Effective mass along ∇x from the ground state's density, in a hexagonal lattice with space group P6̄2c

In the infinite continuum, H = −∇² + (∇²√ρ)/√ρ has ground state √ρ, where

ρ = 1 − 0.15 C₁ + 0.3 C₂
C₁ = [sin x − sin y − sin(x − y)] sin z
C₂ = sin(2x − y) − sin(x − 2y) − sin(x + y)

The coordinates are the phases of the reciprocal basis vectors, in which ∇² = ∂x² + ∂x∂y + ∂y² + 0.25∂z². For small k along ∇x the lowest band is φ|k|². Bound φ = m/m*, which is also a mean-field condensate's superfluid fraction at this density.

Bounds and percentage ranges are rounded outwards (lower limits down, upper ones up). Percentages come from the printed numbers.

For periodic u, the state √ρ exp(iκ(x + u)) has energy κ²J, where J = ⟨ρ|∇(x + u)|²⟩ is a mean over the cell. The best u is exact to order κ², so φ = min J. Subdividing the cell proves 0.19 ≤ ρ ≤ 1.81, so φ ≥ 0.19. By Cauchy–Schwarz, any conserved current also gives a lower bound. A uniform one gives φ ≥ 1/⟨1/ρ⟩ ≥ 0.80. At fixed x, ρ averages to 1, so no u(x) improves on φ ≤ 1.

Any u has a residual r = ∇·ρ∇(x + u), and correcting it would lower J by exactly ⟨r (−∇·ρ∇)⁻¹ r⟩. Replacing ρ there by its extremes puts the minimum between J − R/0.19 and J − R/1.81, where R = ⟨r (−∇²)⁻¹ r⟩. These 21 waves are needed, with −∇²f = tf:

wave | t | mean square
f₁ = cos x sin z | 1.25 | 1/4
f₂ = cos y sin z + cos(x − y) sin z | 1.25 | 1/2
f₃ = cos(2x − y) − cos(x + y) | 3 | 1
f₄ = sin x | 1 | 1/2
f₅ = sin y + sin(x − y) | 1 | 1
f₆ = sin y sin z − sin(x − y) sin z | 1.25 | 1/2
f₇ = sin x cos 2z | 2 | 1/4
f₈ = sin y cos 2z + sin(x − y) cos 2z | 2 | 1/2
f₉ = sin(2x − y) + sin(x + y) | 3 | 1
f₁₀ = sin 2x | 4 | 1/2
f₁₁ = sin(2x − y) cos 2z + sin(x + y) cos 2z | 4 | 1/2
f₁₂ = sin 2y + sin(2x − 2y) | 4 | 1
f₁₃ = sin 2y sin z − sin(2x − 2y) sin z | 4.25 | 1/2
f₁₄ = sin 2x cos 2z | 5 | 1/4
f₁₅ = sin 2y cos 2z + sin(2x − 2y) cos 2z | 5 | 1/2
f₁₆ = sin(3x − y) sin z − sin(2x + y) sin z | 7.25 | 1/2
f₁₇ = sin(3x − 2y) sin z − sin(x + 2y) sin z | 7.25 | 1/2
f₁₈ = sin(2x − 3y) sin z + sin(x − 3y) sin z | 7.25 | 1/2
f₁₉ = sin 3x | 9 | 1/2
f₂₀ = sin 3y + sin(3x − 3y) | 9 | 1
f₂₁ = sin(4x − 2y) + sin(2x + 2y) | 12 | 1

∇x·∇C₁ = f₁ − 0.5 f₂ and ∇x·∇C₂ = 1.5 f₃. So u = 0 has r = −0.15 f₁ + 0.075 f₂ + 0.45 f₃ and R = 0.15²×(1/4)/1.25 + 0.075²×(1/2)/1.25 + 0.45²×1/3 ≈ 0.07425, giving 0.609 ≤ φ ≤ 0.959, which gains nothing from below. Next vary u in f₁, f₂ and f₃.

−∇·(C₁∇f₁) = (1/8) f₅ − (1/4) f₈ − (3/8) f₉ + (1/2) f₁₀ + (1/2) f₁₁ − (5/8) f₁₄
−∇·(C₂∇f₁) = (1/8) f₆ + (5/8) f₁₃ + (11/8) f₁₆
−∇·(C₁∇f₂) = −(1/4) f₄ + (1/8) f₅ + (1/2) f₇ − (1/4) f₈ + (3/8) f₉ − (1/2) f₁₁ − (1/2) f₁₂ + (5/8) f₁₅
−∇·(C₂∇f₂) = −(1/8) f₆ − (5/8) f₁₃ + (11/8) f₁₇ − (11/8) f₁₈
−∇·(C₁∇f₃) = (3/4) f₆ − (3/2) f₁₃ + (9/4) f₁₆ − (9/4) f₁₇
−∇·(C₂∇f₃) = (3/4) f₉ − (9/2) f₁₉ − (9/4) f₂₀ + 3 f₂₁

With coefficients c₁, c₂ and c₃, J = 1 + 0.075 c₁ − 0.075 c₂ − 0.9 c₃ + 0.3125 c₁² + 0.625 c₂² + 3 c₃². Near its minimum, u = −0.12 f₁ + 0.06 f₂ + 0.15 f₃ has J ≈ 0.9258 and
r = −0.00225 f₄ − 0.001125 f₅ + 0.023625 f₆ + 0.0045 f₇ + 0.00225 f₈ − 0.023625 f₉ − 0.009 f₁₀ − 0.0135 f₁₁ − 0.0045 f₁₂ + 0.01125 f₁₄ + 0.005625 f₁₅ + 0.100125 f₁₆ − 0.075375 f₁₇ + 0.02475 f₁₈ + 0.2025 f₁₉ + 0.10125 f₂₀ − 0.135 f₂₁.
Then R ≈ 0.00653 (its largest parts being 35% from f₁₉, 23% from f₂₁ and 17% from f₂₀), so 0.891 ≤ φ ≤ 0.923. The best u has the symmetry of ∇x·∇ρ, and all such waves up to a cutoff give:

symmetrized waves in u | J ≤ | φ ≥ | φ ≤ | width/(1 − φ) | time
13 with t ≤ 3 | 0.926 | 0.892 | 0.922 | 36% | 2 ms
34 with t ≤ 5 | 0.926 | 0.892 | 0.922 | 36% | 2 ms
84 with t ≤ 9.25 | 0.921 | 0.908 | 0.920 | 15% | 8 ms
192 with t ≤ 17 | 0.9182 | 0.9147 | 0.9178 | 3.7% | 14 ms
426 with t ≤ 30 | 0.91737 | 0.91681 | 0.91731 | 0.60% | 33 ms

So 1.09014 ≤ m*/m ≤ 1.09074. The table's percentages take 1 − φ as 0.08269. Second order in ρ − 1 gives 1 − 0.07425, which is provably too high, by 10% to 11% of 1 − φ. Along ∇z, φ lies in [0.9964, 0.9965], so that direction is lighter.

Changing the modulation gives:

ρ | second order | certified φ
1 − 0.075 C₁ + 0.15 C₂ | 0.9814 | [0.9810, 0.9811]
1 + 0.3 C₂ | 0.9325 | [0.9253, 0.9257]
1 − 0.15 C₁ | 0.9933 | [0.9931, 0.9932]